Model of an ion on its carrier and first blue sideband: bounds on ⟨σz⟩

A doublet (σz = ±1, σ₊ = σ₋† = |↑⟩⟨↓|) couples to an untruncated oscillator a. In units of a's quantum,
H = a†a + 0.5σz + 0.25(σ₊ + σ₋) + 0.2(a†σ₊ + aσ₋).
Enclose ⟨σz⟩ in the lowest of the states that H connects to |0,↑⟩ (no quanta).

Bounds are rounded outwards (lower ones down, upper ones up), and pivots are rounded down. Widths come from the printed numbers.

aσ₋ annihilates |0,↑⟩, and σ₋ and a†σ₊ alternately generate |0,↑⟩, |0,↓⟩, |1,↑⟩, |1,↓⟩, |2,↑⟩, …. In this chain d(n) = ⟨n|H|n⟩ and β(n) = ⟨n−1|H|n⟩², counting sites from 0.
|j,↑⟩: d(2j) = j + 0.5, β(2j) = 0.04j.
|j,↓⟩: d(2j+1) = j − 0.5, β(2j+1) = 0.0625.
Thus d = 0.5, −0.5, 1.5, 0.5, 2.5, 1.5, 3.5, 2.5, … and β = 0, 0.0625, 0.04, 0.0625, 0.08, 0.0625, 0.12, 0.0625, ….

The lowest state is a trial state for H + εσz, whose lowest level therefore obeys E(ε) ≤ E(0) + ε⟨σz⟩. So E(0) is needed from above, and E(±ε) from below. The state ψ = (12, −50, 5, −1) has Σψ² = 2670 and Σdψ² = 72 − 1250 + 37.5 + 0.5 = −1140, and the links subtract 2(600√0.0625 + 250√0.04 + 5√0.0625) ≥ 402.5, so ⟨H⟩ ≤ (−1140 − 402.5)/2670 ≤ −0.5777. Its own value of σz, (144 − 2500 + 25 − 1)/2670 ≈ −0.873, is no bound.

For ε = 0.05, d(2j) = j + 0.55 and d(2j+1) = j − 0.55. For any weight q > 0, a link can lower the energy by at most qψ(n)² + (β/q)ψ(n−1)², by a completed square. So H ≥ diag R, with R(n) = d(n) − q(n) − β(n+1)/q(n+1) and q(0) = 0. The weights q(2j) = 0.8j and q(2j+1) = 1 give
R(2j) = j + 0.55 − 0.8j − 0.0625 = 0.2j + 0.4875,
R(2j+1) = j − 0.55 − 1 − 0.05 = j − 1.6.
Beyond site 3, R(n) ≥ R(5) = 0.4 ≥ x = −0.6224, so there the pivots of H − x, eliminated inwards by p(n) = d(n) − x − β(n+1)/p(n+1), are at least q(n). From q(4) = 1.6, rounding down:
p(3): 1.0724 − 0.08/1.6 → 1.0224
p(2): 2.1724 − 0.0625/1.0224 → 2.1112
p(1): 0.0724 − 0.04/2.1112 → 0.0534
p(0): 1.1724 − 0.0625/0.0534 → 0.0019
All are positive, so E(0.05) ≥ −0.6224.

For ε = −0.05, d(2j) = j + 0.45 and d(2j+1) = j − 0.45. The same q gives R(2j) = 0.2j + 0.3875 and R(2j+1) = j − 1.5. Beyond site 3, R(n) ≥ R(5) = 0.5 ≥ x = −0.5344, and from q(4) = 1.6:
p(3): 1.0844 − 0.08/1.6 → 1.0344
p(2): 1.9844 − 0.0625/1.0344 → 1.9239
p(1): 0.0844 − 0.04/1.9239 → 0.0636
p(0): 0.9844 − 0.0625/0.0636 → 0.0016
So E(−0.05) ≥ −0.5344.

Hence ⟨σz⟩ ≥ (−0.6224 + 0.5777)/0.05 = −0.894 and ⟨σz⟩ ≤ (−0.5777 + 0.5344)/0.05 = −0.866. With more digits in the energies:
last site kept | ε | lower | upper | width/range of σz
1 | ±0.1 | −1.40 | −0.40 | 0.50
1 | ±0.01 | −5.66 | 3.85 | 4.8
1 | ±0.001 | −48.4 | 46.6 | 48
3 | ±0.1 | −0.897 | −0.858 | 0.020
3 | ±0.01 | −0.8849 | −0.8759 | 0.0045
3 | ±0.001 | −0.907 | −0.854 | 0.027
6 | ±0.1 | −0.897 | −0.859 | 0.019
6 | ±0.01 | −0.8823 | −0.8785 | 0.0019
6 | ±0.001 | −0.88061 | −0.88024 | 1.9e-4

The curvature −E″(0) ≈ 0.36 adds about 0.36|ε| to the width at small ε, while errors in the energies are divided by |ε|. From the row with last site 6 and ε = ±0.001, −0.88061 ≤ ⟨σz⟩ ≤ −0.88024.